Stability against breakup of charges (−1, −2, +1, −1, +2) of masses (10, 10, 3, 1.5, 1) in a plane

Five point charges move in a continuous plane, with H = Σ pᵢ²/2mᵢ + Σᵢ<ⱼ qᵢqⱼ/rᵢⱼ and ħ = 1. Particles 1 to 5 have charges −1, −2, +1, −1, +2 and masses 10, 10, 3, 1.5, 1. E is the bottom of the spectrum, at zero total momentum. Labels such as 13 name groups of particles. Is there a bound state, and by how much?

All bounds are rounded outwards (lower ones down, upper ones up). Percentages come from the printed numbers and, except the first trial function's, are rounded down.

By the HVZ theorem the continuum starts at the lowest breakup into two fragments. A trial energy proves binding only against lower bounds on those. A fragment with no attraction counts as 0, and a pair with attraction −g/r and ν = 1/mᵢ + 1/mⱼ has −2g²/ν. Triples are bounded below by a verified local energy (Barta) or by their pairs, and quadruples by a splitting into triples. Upper bounds come from Gaussians or from their own breakups. Rounded outwards:
13: g = 1, ν = 13/30, energy [−4.616, −4.615]
15: g = 2, ν = 1.1, energy [−7.273, −7.272]
23: g = 2, ν = 13/30, energy [−18.462, −18.461]
25: g = 4, ν = 1.1, energy [−29.091, −29.090]
34: g = 1, ν = 1, energy −2
45: g = 2, ν = 5/3, energy −4.8
123: [−18.490, −18.461], not shown to be below its pair 23
125: [−29.723, −29.346], at least 0.87% below its pair 25
134: [−4.627, −4.615], not shown to be below its pair 13
135: [−7.289, −7.272], not shown to be below its pair 15
145: [−9.729, −9.676], at least 33% below its pair 15
234: [−18.490, −18.461], not shown to be below its pair 23
235: [−31.811, −31.674], at least 8.8% below its pair 25
245: [−29.200, −29.090], not shown to be below its pair 25
345: [−4.807, −4.800], not shown to be below its pair 45
1234: [−18.490, −18.461]
1235: [−42.858, −37.298]
1245: [−29.751, −29.346]
1345: [−12.317, −10.447]
2345: [−35.955, −34.025]

The breakups are:
fragments | their charges | energy
1235 + 4 | 0, −1 | [−42.858, −37.298]
2345 + 1 | 0, −1 | [−35.955, −34.025]
245 + 13 | −1, 0 | [−33.816, −33.705]
134 + 25 | −1, 0 | [−33.718, −33.705]
235 + 14 | +1, −2 | [−31.811, −31.674]
125 + 34 | −1, 0 | [−31.723, −31.346]
1245 + 3 | −2, +1 | [−29.751, −29.346]
145 + 23 | 0, −1 | [−28.191, −28.137]
234 + 15 | −2, +1 | [−25.763, −25.733]
123 + 45 | −2, +1 | [−23.290, −23.261]
1234 + 5 | −3, +2 | [−18.490, −18.461]
1345 + 2 | +1, −2 | [−12.317, −10.447]
135 + 24 | +2, −3 | [−7.289, −7.272]
345 + 12 | +2, −3 | [−4.807, −4.800]
124 + 35 | −4, +3 | 0
The lowest is 1235 + 4.

A first trial function is exp(−Σ aᵢⱼrᵢⱼ²), with a₁₃ = 8.3, a₁₅ = 0.036, a₂₃ = 0.23, a₂₅ = 21, a₃₄ = 0.011, a₄₅ = 0.015 and the rest zero. Its kinetic energy is Σaν ≈ (8.3 × 13/30 + 0.036 × 1.1 + 0.23 × 13/30 + 21 × 1.1 + 0.011 × 1 + 0.015 × 5/3) ≈ 26.9. Each ⟨1/r⟩ is √(2π/Ω), where Ω is the pair's resistance in a network of conductances aᵢⱼ: Ω₁₂ = 3.763, Ω₁₃ = 0.1200, Ω₁₄ = 39.80, Ω₁₅ = 3.796, Ω₂₃ = 3.675, Ω₂₄ = 39.14, Ω₂₅ = 0.04754, Ω₃₄ = 39.70, Ω₃₅ = 3.708, Ω₄₅ = 39.13. The potential energy is 2 × 1.292 − 7.236 + 0.3973 − 2 × 1.287 − 2 × 1.308 + 2 × 0.4007 − 4 × 11.50 − 0.3978 + 2 × 1.302 − 2 × 0.4007 ≈ −53.2. The total, about −26.3, is 39% short of −42.858.

Sums of such Gaussians, with every aᵢⱼ locally optimized as a random search adds terms, under a growing cap on their widths, give in ball arithmetic the upper bounds U. Margins are relative, and rounded down.
Gaussians | U | margin below −42.858 | below −37.298 (no proof) | seconds
1 | −26.4 | −38.5% | −29.3% | 0.1
4 | −32.9 | −23.3% | −11.8% | 0.4
12 | −33.6 | −21.7% | −9.92% | 1.1
35 | −37.178 | −13.3% | −0.322% | 2.1
100 | −37.300 | −13.0% | 0.00536% | 5.5
300 | −37.312 | −13.0% | 0.0375% | 24

The best U is 0.014 below the fragments' own upper bound, but two upper bounds prove nothing. Binding stays unproved until 1235 + 4 can be shown to lie above −37.312. A separate splitting of H into triples gives E ≥ −45.14, so the binding energy is at most 7.85.

In the last trial state (⟨1/r⟩ is rounded so as to raise the energy, and ⟨r⟩ is uncertified):
pairs | qᵢqⱼ | ⟨1/r⟩ | ⟨r⟩ | ⟨r⟩ of the pair alone
12 | +2 | 5.6627 | 0.239 | –
13 | −1 | 7.7248 | 0.231 | 0.217
14 | +1 | 0.049952 | 31.5 | –
15 | −2 | 7.1262 | 0.249 | 0.275
23 | −2 | 13.508 | 0.165 | 0.108
24 | +2 | 0.050023 | 31.5 | –
25 | −4 | 12.545 | 0.164 | 0.138
34 | −1 | 0.050112 | 31.5 | 0.500
35 | +2 | 6.6145 | 0.246 | –
45 | −2 | 0.050184 | 31.5 | 0.417